A Delsarte–Yudin test of an eigenspace embedding of the Higman–Sims graph as a ground state of 1/r⁴ on S⁷⁶

N = 100 classical particles lie on the unit sphere in ℝ⁷⁷, and r is the chord between two. The energy E sums 1/r⁴ over all 4950 pairs, and E₀ is its minimum. The candidate is the vertices of the Higman–Sims graph, which is distance-regular with intersection array {22, 21; 1, 6}, projected on the eigenspace 2 of its adjacency matrix and normalized.

Bounds are rounded outwards (lower ones down, upper ones up). Unlike other decimals, differences from a bound (also as percentages) use its printed value.

A vertex has 22, 77 others at graph distances 1, 2. The eigenvalue equation for the inner products t_i at distance i reads 22t₁ = 2, 1 + 21t₂ = 2t₁, so they are 1/11, −3/77. Their squares sum to 100/77 over all vertices, which confirms the dimension 100/(100/77) = 77.

With t = x·y = 1 − r²/2, a pair has f(t) = 1/(2 − 2t)². The zonal polynomials of S⁷⁶ are P₁ = t, P₂ = (77t² − 1)/76, P₃ = (79t³ − 3t)/76, … Decimals are calculated from unrounded values, and then rounded.
t | partners n | f | P₂ | P₃
−3/77 | 77 | 5929/25600 | −17/1463 | 12807/8674127
1/11 | 22 | 121/400 | −1/209 | −71/25289
So E/N = ½ Σ n f = 626901/51200. The candidate's structure factors S_k = 1 + Σ n P_k are S₁ = 0, S₂ = 0, S₃ = 118500/112651, so it's a 2-design. Any configuration's S_k are sums of squares, and for h = Σ c_k P_k,
2E/N = 100c₀ − h(1) + Σ n (f − h) + Σ_(k≥1) c_k S_k.
A bound needs h ≤ f and c₁, c₂, … ≥ 0.

Interpolating f at its own −3/77, −3/77, 1/11, 1/11 gives Newton coefficients 5929/25600, 0.445833, 0.7706542, 1.155981, and h = 0.2597955 + 0.543348 P₁ + 0.7458279 P₂ + 1.112083 P₃. It proves E₀/N ≥ 11.6592, and misses the candidate by (c₃S₃)/2 ≈ 0.585.

In an ideal 2-design, the 99 partners would have Σt = −1, Σt² = 23/77. Radau quadrature puts them at −1 and the root of 3773t + 27, that is at −1, −0.0072, with weights 0.29, 98.71. Let h touch f nearby. The divided differences of f at −1, 0, 0 are
order 0: 1/16, 1/4, 1/4
order 1: 3/16, 1/2
order 2: 5/16
Newton's products expand as
t + 1 = 1 + P₁
(t + 1)t = 1/77 + P₁ + (76/77) P₂
So h = 313/1232 + (1/2) P₁ + (95/308) P₂. The slack f − h = (1/16)(t + 1)t²(7 − 5t)/(1 − t)² is nonnegative on [−1, 1). Hence E₀/N ≥ (100c₀ − h(1))/2 = (100 × 313/1232 − 17/16)/2, and
12.1716 ≤ E₀/N ≤ 12.2442.

These bounds differ by 0.0726, which is 11% of the 0.646 saved over random positions. Of the slack, 32.3% comes from t = −3/77 and 67.7% from t = 1/11.

Lower degrees give 12.12 (degree 1, contacts at −0.01).